Bose–Hubbard model on the chain of linked squares at filling 1

Each site of the infinite chain of linked squares (rings ABAB, each joined to the next by a link between A sites) holds any number of bosons, n = b†b. An A site (1/2 of all) has 2 ring bonds and 1 link bond, and a B site has 2 ring bonds.
H = −Σ_ring K_ij − ½ Σ_link K_ij + Σ u_i, with K_ij = b_i†b_j + h.c. and u = 8n(n − 1).
Bound e, the lowest energy per site at mean density ⟨n⟩ = 1.

Bounds and percentage ranges are rounded outwards (lower ends down, upper ends up). Gaps and other percentages come from the printed numbers.

Anderson's bound writes H as a sum of overlapping cluster Hamiltonians h, each at least its lowest level. A chemical potential handles the density: replacing u by v = u − 3n shifts e by −3. Each h conserves N = Σ n, so small N can be diagonalized (levels at or near the minimum are rounded down, to certified floors). For the tail of large N, h is bounded by a sum of one-site floors, since ±K_ij ≤ n_i + n_j.
A ring bond, from A to B, has h = −K₁₂ + 0.4v₁ + ½v₂. On |0, 2⟩, |1, 1⟩, |2, 0⟩ it is [5, −√2, 0; −√2, −2.7, −√2; 0, −√2, 4]. For N = 0…2 the lowest levels are 0, −2.3612, −3.2203. For whole n the floor is 3.2n² − 5.4n ≥ 5n − 8 on A and 4n² − 6.5n ≥ 5n − 7.5 on B, so h ≥ 5N − 15.5, which is at least −0.5 from N = 3 on.
A link bond has h = −½K₁₂ + 0.2(v₁ + v₂). On |1, 1⟩, |2, 0⟩ (symmetrized) it is [−1.2, −1; −1, 2]. For N = 0…2 the lowest levels are 0, −1.1, −1.4868. For whole n the floor is 1.6n² − 2.7n ≥ 2n − 3.1 on each end, so h ≥ 2N − 6.2, which is at least −0.2 from N = 3 on.
So e ≥ 3 − 3.2203 + 1/4 × (−1.4868) ≥ −0.5920.

Trial states bound e from above. The best Gutzwiller product of one-site states that was found has n = 1. On-site energy 0 and hopping 0 give e ≤ 0.0000. Products of clusters of 2 sites, holding 1/2 of the ring bonds, give −0.1231. A pair gas starts from n = 1 everywhere, with energy 0. Exciting a bond to (|2, 0⟩ + |0, 2⟩)/√2 costs Δ = 16, with matrix element τ = 2 and 1 on ring and link bonds. Let ψ be the square root of a distribution that excites disjoint bonds with weight y² each, y = 0.12 and 0.059. As ψ ≥ 0 and no off-diagonal element of H is positive, other hops can be dropped, and a bond that is excited with probability w adds at most w(Δ − 2τ/y). The monomer–dimer recursion gives w ≥ 0.0137617 and 0.00328060. With 1 and 1/4 bonds per site that adds at most −0.25321, so e ≤ −0.2532. Matrix-product states of bond dimension 2, 4, 8 and 12 give −0.1257, −0.2569, −0.2743 and −0.2748.

In the table, a cluster's bonds first have equal weights within a class, each with its share of its ends. Then each u, n and bond gets its own weight. The chemical potential is optimized for every entry. Sectors up to the listed N (lower for a row's smaller clusters) are certified one by one, on symmetric states, which hold the lowest level by Perron–Frobenius. A star is all the bonds at one site. A double star is a bond and every bond that touches it. 'With all neighbours' adds every adjacent site, and all bonds among them. A ball of radius 2 has the sites within two steps of one, and their bonds. An asterisk means that the tail's floor is reached, so a higher N could do better. Gaps from the reweighted bounds to −0.2748 are relative to T = 0.566, the size of the hopping energy in the matrix-product state.
clusters | sites | N ≤ | states in the largest sector | e ≥ (equal) | e ≥ (reweighted) | gap | seconds
bonds | 2, 2 | 24 | 25 | −0.5907 | −0.5894 | 56% | 0.3
stars | 4, 3 | 16 | 525 | −0.3744 | −0.3228 | 8.5% | 2
4-rings + link bonds | 4, 2 | 8 | 55 | −0.3620 | −0.3571 | 15% | 0.1
double stars | 5, 6 | 17 | 4158 | −0.3479 | −0.2872* | 2.2% | 8
bonds with all neighbours | 5, 6 | 23 | 14742 | −0.3252 | −0.2809 | 1.1% | 18
4-rings with all neighbours | 6 | 23 | 27118 | −0.2900 | −0.2772* | 0.42% | 32
balls of radius 2 | 7, 6 | 19 | 56771 | −0.3047 | −0.2783* | 0.62% | 100

For the 4-rings with all neighbours, leaving the weights of n or of u unoptimized gives −0.2826 or −0.2900. With all weights free, also making equivalent sites agree on every P(n) up to n = 4 gives −0.2769. Thus −0.2769 ≤ e ≤ −0.2748, and the Gutzwiller bound is too high by 48% to 49% of T.

With the hopping scaled by s, using reweighted double stars:
s | e ≥ | Gutzwiller e ≤ | its largest |⟨b⟩|
1/4 | −0.0169 | 0.0000 | 0
1/2 | −0.0686 (limited by the tail) | 0.0000 | 0
3/4 | −0.1576 (limited by the tail) | 0.0000 | 0
5/4 | −0.4608 (limited by the tail) | −0.0021 | 0.24
3/2 | −0.6805 (limited by the tail) | −0.1032 | 0.56
2 | −1.2541 | −0.5887 | 0.76
As e is concave in s, the true hopping energy at s = 1 is at least (−0.4608 + 0.2748)/0.25 = −0.744 and at most (−0.2748 + 0.1576)/0.25 = −0.4688.